Thermal correlation of the spin-½ Heisenberg ferromagnet on the prismatic pentagonal lattice with two types of bond at T = 6

The infinite prismatic pentagonal lattice has sites A, B and C in each cell (x,y). With a bare letter meaning cell 0, the bonds of type 1 are the translates of A–B, A–B(−1,0) and C–C(1,0); those of type 2 are the translates of A–C(0,−1) and B–C. Each site has Pauli matrices σ = (X, Y, Z), and H is the sum of −σᵢ·σⱼ over bonds of type 1 and −(1/4) σᵢ·σⱼ over bonds of type 2. Bound ⟨Z₁Z₂⟩, where spin 1 is on A and spin 2 is on B, in any equilibrium state at temperature T = 6 that has all of H's symmetries.

Bounds are rounded outwards (lower ones down, upper ones up), unless marked "about". Gaps come from the printed numbers.

In equilibrium no local operator a can lower the free energy, which gives the energy–entropy balance ⟨a†[H,a]⟩/T ≥ ⟨a†a⟩ ln(⟨a†a⟩/⟨aa†⟩). The right side is convex, and so at least its tangent (1 + t)⟨a†a⟩ − c⟨aa†⟩ whenever c ≥ eᵗ.

Number the nearby sites 3 = B(−1,0), 4 = C(0,−1), 5 = A(1,0), 6 = C. Then [H, Z₁] = 2iY₁X₂ − 2iX₁Y₂ + 2iY₁X₃ − 2iX₁Y₃ + (1/2)iY₁X₄ − (1/2)iX₁Y₄, and so on. Symmetry, with complex conjugation, reduces the averages needed below to m₁ = ⟨Z₁Z₂⟩, m₂ = ⟨Z₁Z₄⟩, m₃ = ⟨Z₂Z₃⟩ and m₄ = ⟨Z₂Z₄⟩. Each inequality is scaled to whole numbers.

For a lower bound:
a = X₁X₂ − Y₁Y₂ has ⟨a†a⟩ = 2 + 2m₁, ⟨aa†⟩ = 2 + 2m₁ and ⟨a†[H,a]⟩ = 16m₁ + 4m₂ + 8m₃ + 2m₄, and with t = 0, c = 1 gives 8m₁ + 2m₂ + 4m₃ + m₄ ≥ 0.
a = X₂ − X₁ − iY₁Z₂ has ⟨a†a⟩ = 3 − 6m₁, ⟨aa†⟩ = 3 + 2m₁ and ⟨a†[H,a]⟩ = −8 + 44m₁ + 4m₂ − 8m₃ − 2m₄, and with t = −1/8, c = 23/26 gives −407 + 4478m₁ + 208m₂ − 416m₃ − 104m₄ ≥ 0.
The positive operator (1 − X₁X₄)(1 − Y₁Y₄) gives 1 − 3m₂ ≥ 0.
Added with weights 92, 1, 123, these make −284 + 5214m₁ + 23m₂ − 48m₃ − 12m₄ ≥ 0. As no m exceeds 1 in size, m₁ ≥ 67/1738, about 0.039.

For an upper bound:
a = X₁X₂ + Y₁Y₂ + Z₁Z₂ has ⟨a†a⟩ = 3 − 6m₁, ⟨aa†⟩ = 3 − 6m₁ and ⟨a†[H,a]⟩ = 24m₁ + 6m₂ − 24m₃ − 6m₄, and with t = 0, c = 1 gives 4m₁ + m₂ − 4m₃ − m₄ ≥ 0.
a = X₂ − X₁ + iY₁Z₂ − iZ₁Y₂ has ⟨a†a⟩ = 4 + 4m₁, ⟨aa†⟩ = 4 − 12m₁ and ⟨a†[H,a]⟩ = 16 + 40m₁ + 6m₂ + 8m₃ + 2m₄, and with t = 1, c = 11/4 gives 17 − 103m₁ + 3m₂ + 4m₃ + m₄ ≥ 0.
The positive operator (1 − X₁X₄)(1 − Y₁Y₄) gives 1 − 3m₂ ≥ 0.
Added with weights 1, 1, 1, these make 18 − 99m₁ + m₂ ≥ 0. As no m exceeds 1 in size, m₁ ≤ 19/99, about 0.192.

Imposing this for every a on k connected sites, at 12 equally spaced t up to ±1.1, with stationarity and positive density matrices on k + 1 sites, is a semidefinite program. Gaps are relative to a 14-site cluster's uncertified 0.13.
k | shapes of k sites | unknown averages | m₁ ≥ | m₁ ≤ | gap | time
1 | 2 | 3 | −0.046 | 0.334 | 292% | 0.1 s
2 | 3 | 8 | 0.070 | 0.175 | 81% | 0.3 s
3 | 5 | 64 | 0.102 | 0.157 | 42% | 2 s

At k = 3, the range is [−0.667, 0.334] without the balance inequalities, [0.100, 0.284] with only the negative t, [0.085, 0.157] with only the positive t, and [0.099, 0.162] with four t up to ±0.9. Leaving out stationarity changes neither end by as much as 0.001. At other temperatures, with the t spaced to suit, it is [0.037, 0.042] at T = 24, [0.066, 0.083] at T = 12, [0.129, 0.258] at T = 3 and [0.144, 0.325] at T = 3/2.